Three bosons in a triple well, in one dimension

Three bosons (ħ = m = 1) move in the continuum on the whole line, in the potential v(x) = −5 exp(−(x + 3)²) − 4 exp(−x²) − 4 exp(−(x − 3)²). They have the Rydberg-dressed repulsion w(r) = 2/[1 + r⁶]. E is the lowest level, and E′ the second level.

Bounds, including those on v and orbital energies, are rounded outwards (lower ones down, upper ones up). Gaps come from the printed numbers.

Cutting the line at ±7 with Neumann conditions can only lower E, and v ≥ −0.001 outside. With one, two or three particles out there, their repulsion dropped and the rest bounded as below, the energy is at least −6.428 − 0.001 = −6.429, −3.616 − 2 × 0.001 = −3.618 or −3 × 0.001 = −0.003. So a lower bound for |x| < 7 holds on the whole line, up to −6.429.

Inside the cuts, orbitals 1 to 5 have energies of at least −3.616, −2.820, −2.760, −1.368, −0.977. Dropping w gives E ≥ −3 × 3.616 = −10.848.

A preliminary trial state gives E ≤ −9.16. Bazley's inequality w ≥ P[P(w + c)⁻¹P]⁻¹P − c holds for any projection P and shift c > 0. If P keeps the orbital products with energy under the cutoff −9.16 + 3c, all others stay at or above −9.16, and a finite matrix gives the bound. Projected singly, the pairs in the orbitals (1,1,1), even or odd under exchange, would trade means for harmonic means:
pair | number | ⟨w⟩ | 1/⟨1/(w + 0.3)⟩ − 0.3
(1,1) even | 3 | 1.708 | 1.363
First order is about −10.848 + 3 × 1.708 ≈ −5.724. The cutoff −8.26 keeps eleven states and gives −9.178. The best trial state's main configurations in the first eight orbitals have these uncertified weights.
orbitals | energy | in that matrix's lowest state | in the best trial state
(1,2,2) | −3.616 − 2 × 2.820 = −9.256 | 0.5210 | 0.5173
(1,3,3) | −3.616 − 2 × 2.760 = −9.136 | 0.4294 | 0.4328
(1,2,3) | −3.616 − 2.820 − 2.760 = −9.196 | 0.0370 | 0.0376
(1,1,3) | −2 × 3.616 − 2.760 = −9.992 | 0.0065 | 0.0050
(1,1,2) | −2 × 3.616 − 2.820 = −10.052 | 0.0055 | 0.0043
(1,2,5) | −3.616 − 2.820 − 0.977 = −7.413 | left out | 0.0009
(1,3,4) | −3.616 − 2.760 − 1.368 = −7.744 | left out | 0.0005
all others | – | 0.0006 | 0.0016

Rayleigh–Ritz with walls at ±7 gives upper bounds, and gaps are relative to w's effect, 1.68.
c | cutoff | Neumann states | lower | upper | gap | time
0.3 | −8.26 | 11 | −9.178 | −9.155 | 1.4% | 30 ms
1 | −6.16 | 35 | −9.1682 | −9.1617 | 0.39% | 30 ms
2 | −3.16 | 134 | −9.16460 | −9.16378 | 0.049% | 40 ms
3 | −0.16 | 339 | −9.16432 | −9.16384 | 0.029% | 70 ms
5 | 5.84 | 994 | −9.16408 | −9.16392 | 0.0095% | 0.35 s
So −9.16408 ≤ E ≤ −9.16392. Removing particles in turn leaves two particles in [−6.42748, −6.42746], costing 2.73644 to 2.73662, then one particle in [−3.61522, −3.61520], costing 2.81224 to 2.81228.

The same method encloses the other states.
state | bound without w (inside the cuts) | main orbitals and weight | lower | upper | minus E
second level | −10.052 | (1,1,2), 90% | −8.4036 | −8.4004 | [0.76032, 0.76368]
third level | −9.992 | (1,1,3), 90% | −8.3398 | −8.3365 | [0.82412, 0.82758]

Other repulsions give:
w | E | E′ − E
0.2/[1 + r⁶] | [−10.33717, −10.33699] | [0.46041, 0.46067]
0.5/[1 + r⁶] | [−9.64508, −9.64449] | [0.05356, 0.05471]
1/[1 + r⁶] | [−9.22747, −9.22651] | [0.05171, 0.05377]
3/[1 + r⁶] | [−9.14782, −9.14692] | [1.44892, 1.46282]